3 bosons with Coulomb and harmonic forces in 3D

In the 3D continuum (ħ = 1), 3 bosons have H = Σ pᵢ²/2 + Σ (−1/rᵢⱼ + 2rᵢⱼ²), with 3 pairs. Bound the lowest energy E at zero total momentum.

Final and intermediate bounds are rounded outwards (lower ones down, upper ones up), with their coefficients rounded in the safe direction. Gaps come from the printed numbers.

1. Hall and Post's identity. At zero total momentum Σ pᵢ² = Σ (pᵢ − pⱼ)²/3, so H is 2/3 of a sum over pairs of h = −∇² − 3/(2r) + 3r².

2. A Coulomb envelope. Positive powers of r are convex in 1/r, so they lie above their tangents, and −∇² − g/r ≥ −g²/(2ℓ + 2)² at angular momentum ℓ.
Touching at r = 0.64, h ≥ −∇² + 3.6864 − 3.072864/r ≥ 3.6864 − 3.072864²/4 ≥ 1.3257.
So E ≥ 2·1.3257 ≥ 2.651.

3. Local energies. If φu > 0 and Q = r(h − ε)(φu)/φ ≥ 0, then h ≥ ε at that angular momentum, by Barta's inequality. The polynomial u is the series solution of Q = 0, cut off and rounded down.
ε = 2.56, φ = exp(−0.79r − 0.69r²): Q = −ru″ − (2 − 1.58r − 2.76r²)u′ + (0.08 + 0.9559r − 2.1804r² + 1.0956r³)u.
Then u = 1 + 0.04r gives Q ≥ 1.02r − 2.04r² + r³ + 0.0438r⁴ ≥ r(r − 0.960)²(1.084 + 0.0438r), term by term.
ε = 2.73, φ = exp(−1.4r − 0.69r²): Q = −ru″ − (2 − 2.8r − 2.76r²)u′ + (1.3 − 0.55r − 3.864r² + 1.0956r³)u.
Then u = 1 + 0.65r + 0.352r² gives Q ≥ 0.003r + 0.0013r² + 0.3334r³ − 0.6480r⁴ + 0.3856r⁵ ≥ 0, as 0.6480² ≤ 4·0.3334·0.3856.
ε = 2.750, φ = exp(−1.5r − 0.69r²): Q = −ru″ − (2 − 3r − 2.76r²)u′ + (1.5 − 0.86r − 4.14r² + 1.0956r³)u.
Then u = 1 + 0.75r + 0.419r² + 0.0356r³ gives Q ≥ 0.001r + 0.0003r² + 0.3169r³ − 0.6489r⁴ + 0.3116r⁵ + 0.03900r⁶ ≥ r³(r − 0.90)²(0.381 + 0.03900r), term by term.
The first polynomial gives E ≥ 2·2.56 = 5.12, and the last E ≥ 2·2.750 = 5.5.

4. A trial state. With all 3 in exp(−r²/2), the relative motion has the oscillator energy 3, half of it kinetic, and Σ⟨1/rᵢⱼ⟩ = 3·√(2/π) ≥ 2.3936 and Σ⟨rᵢⱼ²⟩ = 3·3 = 9.

5. The upper bound. Stretching that state by t gives ⟨H⟩ ≤ 3/(2t²) − 2.3936/t + 18t². At t = 0.48, E ≤ 5.671.

Result: 5.5 ≤ E ≤ 5.671. Relative to the trial state's kinetic energy, (3/2)/0.48² ≈ 6.51, the gaps are 46.4% (Coulomb envelope), 8.5% (first polynomial) and 2.6% (last polynomial). The pair's numerical solution, which guided each ε, would give 5.543 (uncertified).

Second case. 3 bosons have H = Σ pᵢ²/2 + Σ (−1/rᵢⱼ + 8rᵢⱼ²), with 3 pairs.

1. Hall and Post's identity. At zero total momentum Σ pᵢ² = Σ (pᵢ − pⱼ)²/3, so H is 2/3 of a sum over pairs of h = −∇² − 3/(2r) + 12r².

2. A Coulomb envelope.
Touching at r = 0.48, h ≥ −∇² + 8.2944 − 4.154208/r ≥ 8.2944 − 4.154208²/4 ≥ 3.980.
So E ≥ 2·3.980 = 7.96.

3. Local energies.
ε = 6.6, φ = exp(−1.1r − 1.3r²): Q = −ru″ − (2 − 2.2r − 5.2r²)u′ + (0.7 − 0.01r − 5.72r² + 5.24r³)u.
Then u = 1 + 0.35r gives Q ≥ r − 3.91r² + 3.23r³ + 1.83r⁴ ≥ r(r − 0.45)²(4.87 + 1.83r), term by term.
ε = 6.92, φ = exp(−2r − 1.3r²): Q = −ru″ − (2 − 4r − 5.2r²)u′ + (2.5 − 3.12r − 10.4r² + 5.24r³)u.
Then u = 1 + 1.25r + 0.834r² gives Q ≥ 0.001r + 0.957r² − 1.689r³ − 2.124r⁴ + 4.370r⁵ ≥ r²(r − 0.56)²(2.77 + 4.370r), term by term.
ε = 7.00, φ = exp(−2.5r − 1.3r²): Q = −ru″ − (2 − 5r − 5.2r²)u′ + (3.5 − 5.45r − 13r² + 5.24r³)u.
Then u = 1 + 1.75r + 1.57r² + 0.646r³ gives Q ≥ 0.005r + 0.0055r² + 2.212r³ − 4.684r⁴ − 0.1712r⁵ + 3.385r⁶ ≥ r³(r − 0.697)²(4.547 + 3.385r), term by term.
The first polynomial gives E ≥ 2·6.6 = 13.2, and the last E ≥ 2·7.00 = 14.

4. A trial state. As in the last case.

5. The upper bound. Stretching that state by t gives ⟨H⟩ ≤ 3/(2t²) − 2.3936/t + 72t². At t = 0.35, E ≤ 14.23.

Result: 14 ≤ E ≤ 14.23. Relative to the trial state's kinetic energy, (3/2)/0.35² ≈ 12.2, the gaps are 51.4% (Coulomb envelope), 8.4% (first polynomial) and 1.9% (last polynomial). The pair's numerical solution would give 14.10 (uncertified).